Sums of squares for a spin-½ chain with XXZ, ZXX and ZZ terms

Each site n ∈ ℤ has a spin ½, with Pauli matrices Xₙ, Yₙ, Zₙ, and

H = Σₙ [XₙXₙ₊₁Zₙ₊₂ + ZₙXₙ₊₁Xₙ₊₂ + 0.5 ZₙZₙ₊₁].

Bound the ground-state energy per site, e, by writing H as a constant plus squares.

Bounds are rounded outwards (lower ones down, upper ones up). Gaps come from the printed numbers.

Term by term, e ≥ −2.5. Anticommuting terms do better, with a term shared among its translates where that helps: (0.5X₁X₂Z₃ + 0.5Z₂Z₃ + 0.5X₃X₄Z₅)² = 0.75 and ((1/3)Z₁X₂X₃ + (1/3)Z₂X₃X₄ + (1/3)Z₃X₄X₅)² = 1/3, so e ≥ −√0.75 − √(1/3) ≥ −1.444.

A square A†A has a nonnegative mean, and a Pauli string's lies in [−1, 1]. Write ≃ for equality once summed over translates.
A = 9 − iY₁X₂ − iX₂Y₃ + 2Z₂Z₃ + 5X₁X₂Z₃ + 5X₂X₃Z₄ + 5X₃X₄Z₅ has A†A = 162 + 36Z₂Z₃ + 10Z₃Z₄ − 10X₁X₃ + 2Y₁Y₃ + 10Z₁Z₃ + 90X₁X₂Z₃ + 4Y₁Y₂Z₃ + 90X₂X₃Z₄ − 20Y₂Y₃Z₄ + 90X₃X₄Z₅ + 10X₂Z₃X₄Z₅ ≃ 162 + 46Z₁Z₂ − 10X₁X₃ + 2Y₁Y₃ + 10Z₁Z₃ + 270X₁X₂Z₃ − 16Y₁Y₂Z₃ + 10X₁Z₂X₃Z₄.
B = 4 + iY₁X₂ − iY₂X₃ + Z₃Z₄ + 3Z₁X₂X₃ + 2Z₂X₃X₄ + 2Z₃X₄X₅ has B†B = 36 + 6Z₁Z₂ + 8Z₃Z₄ + 6X₁X₃ − 4X₂X₄ + 24Z₁X₂X₃ + 2Y₂Y₃Z₄ + 16Z₂X₃X₄ − 4Z₂Y₃Y₄ + 16Z₃X₄X₅ − 4Y₁Y₂X₃X₄ + 4Y₂Y₃X₄X₅ ≃ 36 + 14Z₁Z₂ + 2X₁X₃ + 2Y₁Y₂Z₃ + 56Z₁X₂X₃ − 4Z₁Y₂Y₃.
C = 6 + 2iX₁Y₂ + 2iY₁X₂ + 5Z₁Z₂ − 5iX₂Y₃ + iY₂X₃ − 2Z₁Z₃ + 6X₂X₃Z₄ + Z₂X₃X₄ has C†C = 136 + 68Z₁Z₂ − 30Z₂Z₃ + 60Z₃Z₄ + 4X₁X₃ − 20Y₁Y₃ − 24Z₁Z₃ + 2X₂X₄ + 12Y₂Y₄ − 12Z₂Z₄ − 8X₁X₂Z₃ + 8Y₁Y₂Z₃ + 30Z₁X₂X₃ + 54Z₁Y₂Y₃ + 72X₂X₃Z₄ + 12Z₂X₃X₄ + 10Z₁X₃X₄ + 4X₁X₂X₃X₄ − 24X₁Z₂X₃Z₄ − 4Y₁Y₂X₃X₄ ≃ 136 + 98Z₁Z₂ + 6X₁X₃ − 8Y₁Y₃ − 36Z₁Z₃ + 64X₁X₂Z₃ + 8Y₁Y₂Z₃ + 42Z₁X₂X₃ + 54Z₁Y₂Y₃ + 10Z₁X₃X₄ + 4X₁X₂X₃X₄ − 24X₁Z₂X₃Z₄ − 4Y₁Y₂X₃X₄.
The summand of H is then ≃ 0.00346 A†A + 0.0171 B†B + 0.001 C†C − 1.31212 + 0.00344 Z₁Z₂ − 0.0056 X₁X₃ + 0.00108 Y₁Y₃ + 0.0014 Z₁Z₃ + 0.0018 X₁X₂Z₃ + 0.01316 Y₁Y₂Z₃ + 0.0004 Z₁X₂X₃ + 0.0144 Z₁Y₂Y₃ − 0.01 Z₁X₃X₄ − 0.004 X₁X₂X₃X₄ − 0.0106 X₁Z₂X₃Z₄ + 0.004 Y₁Y₂X₃X₄, so e ≥ −1.382, after subtracting the sizes of the leftover strings.

Matrix-product states of bond dimension χ give e ≤ −0.993 (χ = 2), −1.098 (χ = 4), −1.124 (χ = 8), −1.130 (χ = 16) and −1.131 (χ = 32). From its unrounded means, the best has ⟨A†A⟩ = 23.5, ⟨B†B⟩ = 4.7 and ⟨C†C⟩ = 31. With their weights these contribute 0.081 + 0.080 + 0.031 = 0.192 to its excess of about 0.251 over −1.382, and the leftover strings the rest. The best product state found has −0.843, which puts the correlation energy at about 0.288. Gaps to −1.131 below are fractions of that.

A semidefinite program finds the best squares built from all strings, of limited length, in a window of sites, with leftover terms of H bounded by their size:

most factors | most sites spanned | window | strings | e ≥ | gap | time
1 | 1 | 4 | 13 | −2.5 | 475% | 0.02 s
1 | 1 | 12 | 37 | −2.5 | 475% | 0.02 s
2 | 2 | 4 | 40 | −1.596 | 161% | 0.02 s
2 | 2 | 10 | 112 | −1.570 | 152% | 0.06 s
2 | 3 | 6 | 100 | −1.396 | 92% | 0.04 s
3 | 3 | 4 | 112 | −1.533 | 140% | 0.04 s
3 | 3 | 6 | 208 | −1.261 | 45% | 0.2 s
2 | 3 | 10 | 184 | −1.381 | 87% | 0.2 s
3 | 3 | 8 | 304 | −1.246 | 40% | 0.8 s
3 | 3 | 12 | 496 | −1.237 | 37% | 6 s
3 | 4 | 6 | 397 | −1.246 | 40% | 0.6 s
4 | 4 | 6 | 640 | −1.246 | 40% | 2 s

So −1.237 ≤ e ≤ −1.131. The lower bound comes from the row (3, 3, 12), by a separate certificate that is not printed.

uncertified mean | best row's optimum | trial state
XₙXₙ₊₁Zₙ₊₂ | −0.534 | −0.476
ZₙXₙ₊₁Xₙ₊₂ | −0.534 | −0.476
ZₙZₙ₊₁ | −0.337 | −0.358
XₙXₙ₊₂ | −0.103 | −0.074
YₙYₙ₊₂ | 0.275 | 0.212
ZₙZₙ₊₂ | 0.054 | 0.070
YₙYₙ₊₁Zₙ₊₂ | −0.231 | −0.250
ZₙYₙ₊₁Yₙ₊₂ | −0.231 | −0.250
ZₙXₙ₊₂Xₙ₊₃ | 0.204 | 0.190